A lower bound worked in full for ClClN, (3e, 3o)

The model geometry is Cs, with these bond lengths in Å: N–Cl1 1.59; Cl1–Cl2 2.58. Angle: Cl2–Cl1–N 120°. H is the Coulomb Hamiltonian of 3 electrons in the 3 natural orbitals of a ²A′ CASSCF/cc-pVDZ solution, with 19 inner orbitals (16 a′, 3 a″) kept full.

Orbitals (Cs labels; main atomic weights):
1 (a″): nonbonding π; Cl2 3p 52%, N 2p 46%
2 (a′): N 2p
3 (a″): π*(N–Cl1, Cl1–Cl2); Cl2 3p 48%, N 2p 46%

With E_pq = Σ_σ a†_pσ a_qσ, and leaving out the constant energy of the nuclei and inner orbitals, H = Σ h_pq E_pq + ½ Σ (pq|rs)(E_pq E_rs − δ_qr E_ps). The integrals below, rounded to whole millihartrees (mEh), define this finite model, whose lower bounds say nothing about the continuum. Those not related to them by permutation symmetry are zero.
h₁₁ = −1054, h₂₂ = −1207, h₃₃ = −1028, h₁₃ = 173
(11|11) = 371, (22|22) = 637, (33|33) = 370, (11|22) = 363, (11|33) = 370, (22|33) = 370
(12|12) = 15, (13|13) = 222, (23|23) = 16
(11|13) = −23, (12|23) = −15, (13|22) = −214, (13|33) = −32

Enclose its lowest doublet energy E by a trial state and a certificate short enough to check.

Energy bounds are rounded outwards (lower ones down, upper ones up), and floors on eigenvalues and the certificate's constant are rounded down. Gaps come from the printed energies.

The determinant Φ with occupations |210⟩ has E₀ = 2h₁₁ + h₂₂ + (11|11) + 2(11|22) − (12|12) = −2233. These orthogonal functions have its spin:
E₃₁²Φ/2, with coupling to Φ (13|13) = 222, lies −2h₁₁ + 2h₃₃ − (11|11) + (33|33) − 2(11|22) + 2(22|33) + (12|12) − (23|23) = 64 above it
E₂₁E₃₂Φ, with squared norm 2 and coupling to Φ −h₁₃ − (11|13) + 2(12|23) − (13|22) = 34
On Φ and these, H − E₀ has the lower triangle [0; 222, 64; 34, 88, −114]. The coefficients 1, −0.91, 0.17 give E ≤ −2233 − 370.0034/1.8859 ≤ −2429.19. Full CI, which is numerically exact, gives E ≤ −2439.566, so the correlation energy E₀ − E is 206.566 mEh.

On 3 electrons, H is a sum over pairs of K = (h + h′)/2 + v, where h and h′ act on the pair's two electrons and v is their repulsion. A doublet has on average 1.5 singlet and 1.5 triplet pairs. Each costs at least K's lowest eigenvalue for its spin (the D condition). The normalized pair 11 has 2×(−1054)/2 + 371 = −683.0, and 12 has (−1054 − 1207)/2 + 363 ± 15. Here are K's blocks, as rounded lower triangles, each with a floor on its eigenvalues that was proved by exact elimination.
Singlet 11, 13, 22, 33: [−683.0; 89.8, −449.0; 15.0, −21.2, −570.0; 222.0, 77.1, 16.0, −658.0] ≥ −893.3
Singlet 12, 23: [−752.5; −142.5, −731.5] ≥ −884.9
Triplet 12, 23: [−782.5; 112.5, −763.5] ≥ −886.0
Triplet 13: −893.0
So E ≥ −1.5×893.3 − 1.5×893.0 ≥ −2679.5, a gap of 116% of the correlation energy.

Holes give the Q condition. The full shell has the Fock elements F₁₁ = −1054 + 371 + 2×363 − 15 + 2×370 − 222 = 546, F₂₂ = −1207 + 637 + 2×363 − 15 + 2×370 − 16 = 865, F₃₃ = −1028 + 370 + 2×370 − 222 + 2×370 − 16 = 584 and F₁₃ = −295, and the energy tr(h + F) = −1294. Its 3 holes have −F for h and the same repulsion, and form 1.5 singlet and 1.5 triplet pairs.
Singlet 11, 13, 22, 33: [−175.0; 176.1, 27.0; 15.0, −21.2, −228.0; 222.0, 163.3, 16.0, −214.0] ≥ −417.4
Singlet 12, 23: [−327.5; −81.5, −338.5] ≥ −414.7
Triplet 12, 23: [−357.5; 51.5, −370.5] ≥ −416.0
Triplet 13: −417.0
So E ≥ −1294 − 1.5×417.4 − 1.5×417.0 = −2545.6, a gap of 51%.

Subtracting squares first does better. Let γ_pq = ⟨E_pq⟩ and Γ_pq,rs = Σ_στ ⟨a†_pσ a†_qτ a_sτ a_rσ⟩ = Γ_qp,sr = Γ_rs,pq in a real state, so that ⟨H⟩ = Σ h_pq γ_pq + ½ Σ (pr|qs) Γ_pq,rs. ‖B‖² is ⟨B†B⟩ summed over any spin components, and P†_pq = a†_p↑a†_q↓ + a†_q↑a†_p↓ (one term if p = q).
s₁ = ‖P†₁₁ + 0.86P†₃₃ + 0.85P†₁₃‖² = 3.1846 − 1.7225γ₁₁ − 1.4621γ₃₃ − 3.162γ₁₃ + 0.5Γ₁₁,₁₁ + 0.7225Γ₁₃,₁₃ + 0.7225Γ₁₃,₃₁ + 0.3698Γ₃₃,₃₃ + 1.7Γ₁₁,₁₃ + 0.86Γ₁₁,₃₃ + 1.462Γ₁₃,₃₃
s₂ = ‖P†₁₃ − 0.48P†₁₁ − 0.43P†₃₃‖² = 2.4153 − 1.2304γ₁₁ − 1.1849γ₃₃ + 1.82γ₁₃ + 0.1152Γ₁₁,₁₁ + Γ₁₃,₁₃ + Γ₁₃,₃₁ + 0.09245Γ₃₃,₃₃ − 0.96Γ₁₁,₁₃ + 0.2064Γ₁₁,₃₃ − 0.86Γ₁₃,₃₃

In ⟨H⟩ − 147.5s₁ − 8.9s₂, these coefficients change:
constant: −3.1846×147.5 − 2.4153×8.9 ≥ −491.23
γ₁₁: −1054 + 1.7225×147.5 + 1.2304×8.9 ≈ −788.98
γ₃₃: −1028 + 1.4621×147.5 + 1.1849×8.9 ≈ −801.79
γ₁₃: 346 + 3.162×147.5 − 1.82×8.9 ≈ 796.2
Γ₁₁,₁₁: 185.5 − 0.5×147.5 − 0.1152×8.9 ≈ 110.72
Γ₁₃,₁₃: 370 − 0.7225×147.5 − 8.9 ≈ 254.53
Γ₁₃,₃₁: 222 − 0.7225×147.5 − 8.9 ≈ 106.53
Γ₃₃,₃₃: 185 − 0.3698×147.5 − 0.09245×8.9 ≈ 129.63
Γ₁₁,₁₃: −46 − 1.7×147.5 + 0.96×8.9 ≈ −288.21
Γ₁₁,₃₃: 222 − 0.86×147.5 − 0.2064×8.9 ≈ 93.31
Γ₁₃,₃₃: −64 − 1.462×147.5 + 0.86×8.9 ≈ −271.99
Sharing each, unrounded, among its equal moments gives new integrals, and a new K.
Singlet 11, 13, 22, 33: [−567.53; 77.71, −434.33; 15.00, −21.21, −570.00; 93.31, 89.17, 16.00, −542.53] ≥ −649.19
Singlet 12, 23: [−619.99; −29.95, −618.40] ≥ −649.16
Triplet 12, 23: [−649.99; −0.05, −650.40] ≥ −650.41
Triplet 13: at least −647.39
So E ≥ −491.23 − 1.5×649.19 − 1.5×650.41 = −2440.63, a gap of 0.52%, and with the short trial state −2440.63 ≤ E ≤ −2429.19.

What each square buys, with the weights optimized afresh each time:
square | E ≥ with those up to it | E ≥ with all but it
s₁ | −2448.4 | −2672
s₂ | −2440.6 | −2448.4

A semidefinite program over all squares of aa, a†a† and a†a (DQG) certifies −2440.150 (a gap of 0.28%, in 0.01 s). Adding T1 and T2′, the sums of two squares of cubic operators whose three-electron terms cancel, gives −2439.567 (exact but for rounding).